A particle in a wavy disc with the harmonic 1

A hard wall follows (1.5ρ cos t, ρ sin t), with ρ = 1 + 0.2 cos t. Bound the lowest eigenvalue λ of the continuum −∇² inside.

Bounds, including those on the sums u and v, are rounded outwards (lower ones down, upper ones up). Percentages come from the printed bounds.

The area is 1.53π, so Faber–Krahn gives λ ≥ 3.779. In polar coordinates, these two sums solve −∇²ψ = k²ψ exactly, for k = 2 and 2.03:

u = J₀(2r) + 0.44 J₁(2r) cos θ + 0.62 J₂(2r) cos 2θ + 0.19 J₃(2r) cos 3θ
v = J₀(2.03r) + 0.45 J₁(2.03r) cos θ + 0.61 J₂(2.03r) cos 2θ + 0.18 J₃(2.03r) cos 3θ

Along the part of the wall that symmetry doesn't repeat, with each term rounded to three decimals and left out if that gives zero:

t | r, θ | u on the wall | v on the wall
0° | 1.800, 0.0° | −0.392 + 0.042 + 0.276 + 0.076 = 0.002 | −0.396 + 0.033 + 0.266 + 0.073 = −0.024
15° | 1.756, 10.1° | −0.382 + 0.057 + 0.266 + 0.064 = 0.005 | −0.388 + 0.049 + 0.257 + 0.061 = −0.021
30° | 1.633, 21.1° | −0.337 + 0.096 + 0.221 + 0.030 = 0.010 | −0.348 + 0.090 + 0.216 + 0.029 = −0.013
45° | 1.455, 33.7° | −0.228 + 0.136 + 0.115 − 0.011 = 0.012 | −0.244 + 0.133 + 0.114 − 0.010 = −0.007
60° | 1.260, 49.1° | −0.058 + 0.142 − 0.040 − 0.035 = 0.009 | −0.077 + 0.142 − 0.040 − 0.034 = −0.009
75° | 1.095, 68.1° | 0.116 + 0.091 − 0.176 − 0.028 = 0.003 | 0.098 + 0.093 − 0.176 − 0.027 = −0.012
90° | 1.000, 90.0° | 0.224 − 0.219 = 0.005 | 0.207 − 0.219 = −0.012
105° | 0.987, 111.9° | 0.239 − 0.095 − 0.155 + 0.022 = 0.011 | 0.222 − 0.097 − 0.156 + 0.021 = −0.010
120° | 1.031, 130.9° | 0.188 − 0.165 − 0.032 + 0.022 = 0.013 | 0.171 − 0.168 − 0.033 + 0.022 = −0.008
135° | 1.094, 146.3° | 0.117 − 0.204 + 0.094 + 0.006 = 0.013 | 0.098 − 0.207 + 0.094 + 0.006 = −0.009
150° | 1.151, 158.9° | 0.055 − 0.222 + 0.191 − 0.015 = 0.009 | 0.036 − 0.224 + 0.190 − 0.015 = −0.013
165° | 1.187, 169.9° | 0.016 − 0.228 + 0.248 − 0.032 = 0.004 | −0.003 − 0.229 + 0.248 − 0.031 = −0.015
180° | 1.200, 180.0° | 0.003 − 0.229 + 0.267 − 0.038 = 0.003 | −0.016 − 0.231 + 0.266 − 0.037 = −0.018

A fine grid with a bound on the second derivative proves u ≥ 0.0017 and v ≤ −0.0070 on the whole wall. As v(0) = 1, a nodal domain of v lies inside, so λ ≤ 2.03² = 4.1209. If u were negative somewhere inside, that nodal domain would have the level 2², and so by Faber–Krahn an area of at least 1.445π. For r ≤ 0.3, |Jₘ(x)| ≤ (x/2)ᵐ/m! gives u ≥ J₀(0.6) − 0.161 > 0. The remaining area 1.44π is too small. So u is positive, and by Barta λ ≥ 2² = 4. Linear programs for the coefficients, which must leave a margin for the gaps in the grid, give:

highest order | lower | upper | gap/upper | time
0 | 1.78 | 5.99 | 70% | 0.2 s
1 | 2.47 | 5.79 | 57% | 0.4 s
2 | 3.81 | 4.27 | 11% | 0.3 s
4 | 4.0469 | 4.0520 | 0.13% | 0.6 s
7 | 4.04929 | 4.04971 | 0.010% | 0.9 s

The best lower bound, 4.04929, beats Faber–Krahn by 7.2%.